Uncertainty principles compared for a linear-plus-quadratic potential in two dimensions

A particle in two dimensions has H = −∇² + V with V = r²/4 + r/2 (ħ²/2m = 1). E₀ is its lowest energy with angular momentum ℓ = 1. Find which inequalities for the kinetic energy T bound E₀, and how well.

Bounds are rounded outwards (lower ones down, upper ones up). Gaps and percentages come from the rounded numbers as printed.

Writing ψ = re^(iθ)f(r) makes f a radial function in 4 dimensions, with ∇²f = f″ + 3f′/r and weight r³.

The radial field r^q has divergence (q + 3)r^(q − 1), so Cauchy–Schwarz gives 4T⟨r^(2q)⟩ ≥ (q + 3)²⟨r^(q − 1)⟩². The power means ⟨r^k⟩^(1/k) grow with k.

Hardy, q = −1. T ≥ ⟨1/r²⟩, so H ≥ U = r²/4 + r/2 + 1/r², and
  r²(U − 41/25) = r⁴/4 + r³/2 − 41r²/25 + 1 = r(r − 6/5)²(r/4 + 11/10) + (16/25)(r − 5/4)² + 2r/125 ≥ 0
gives E₀ ≥ 41/25 = 1.64.

Coulomb, q = 0. With s = 1/⟨1/r⟩, T ≥ 9/(4s²), while ⟨r²⟩ ≥ s² and ⟨r⟩ ≥ s. So ⟨H⟩ ≥ F = s²/4 + s/2 + 9/(4s²), and
  s²(F − 23/10) = s⁴/4 + s³/2 − 23s²/10 + 9/4 = (s − 3/2)²(s²/4 + 5s/4 + 11/16) + (1/5)(s − 15/8)² ≥ 0
gives E₀ ≥ 23/10 = 2.3.

Intermediate, q = 1/2. With s = ⟨r⟩, ⟨1/√r⟩² ≥ 1/s and T ≥ 49/(16s²), while ⟨r²⟩ ≥ s² and ⟨r⟩ = s. So ⟨H⟩ ≥ F = s²/4 + s/2 + 49/(16s²), and
  s²(F − 21/8) = s⁴/4 + s³/2 − 21s²/8 + 49/16 = (s − 5/3)²(s²/4 + 4s/3 + 17/16) + (1/16)(s − 4/3)² + s/216 ≥ 0
gives E₀ ≥ 21/8 = 2.625.

Heisenberg, q = 1. With s = √⟨r²⟩, T ≥ 4/s². But ⟨r⟩ ≤ s points the wrong way for r/2, so the minimum of s²/4 + s/2 + 4/s², about 2.944, is not shown to be a bound. Numerically it lies above E₀.

Upper bound. The mean energy of any trial state is at least E₀. The state f = e^(−a²r²/2) has ⟨rⁿ⁺²⟩/⟨rⁿ⟩ = (n + 4)/(2a²) and ⟨r⟩ = 3√π/(4a), and kinetic energy 2a². So ⟨H⟩ = 2a² + 1/(2a²) + 3√π/(8a), which has a minimum near a = 0.785, and a = 4/5 gives E₀ ≤ 32/25 + 25/32 + 15√π/32 < 2.8921.

So 2.6250 ≤ E₀ ≤ 2.8921, a gap of 9.2% of the height above the bottom of the well. Numerically (uncertified) E₀ ≈ 2.88964. On the same scale the lower bounds 1.6400, 2.3000 and 2.6250 miss it by 43%, 20% and 9.2%, and the upper by 0.085%.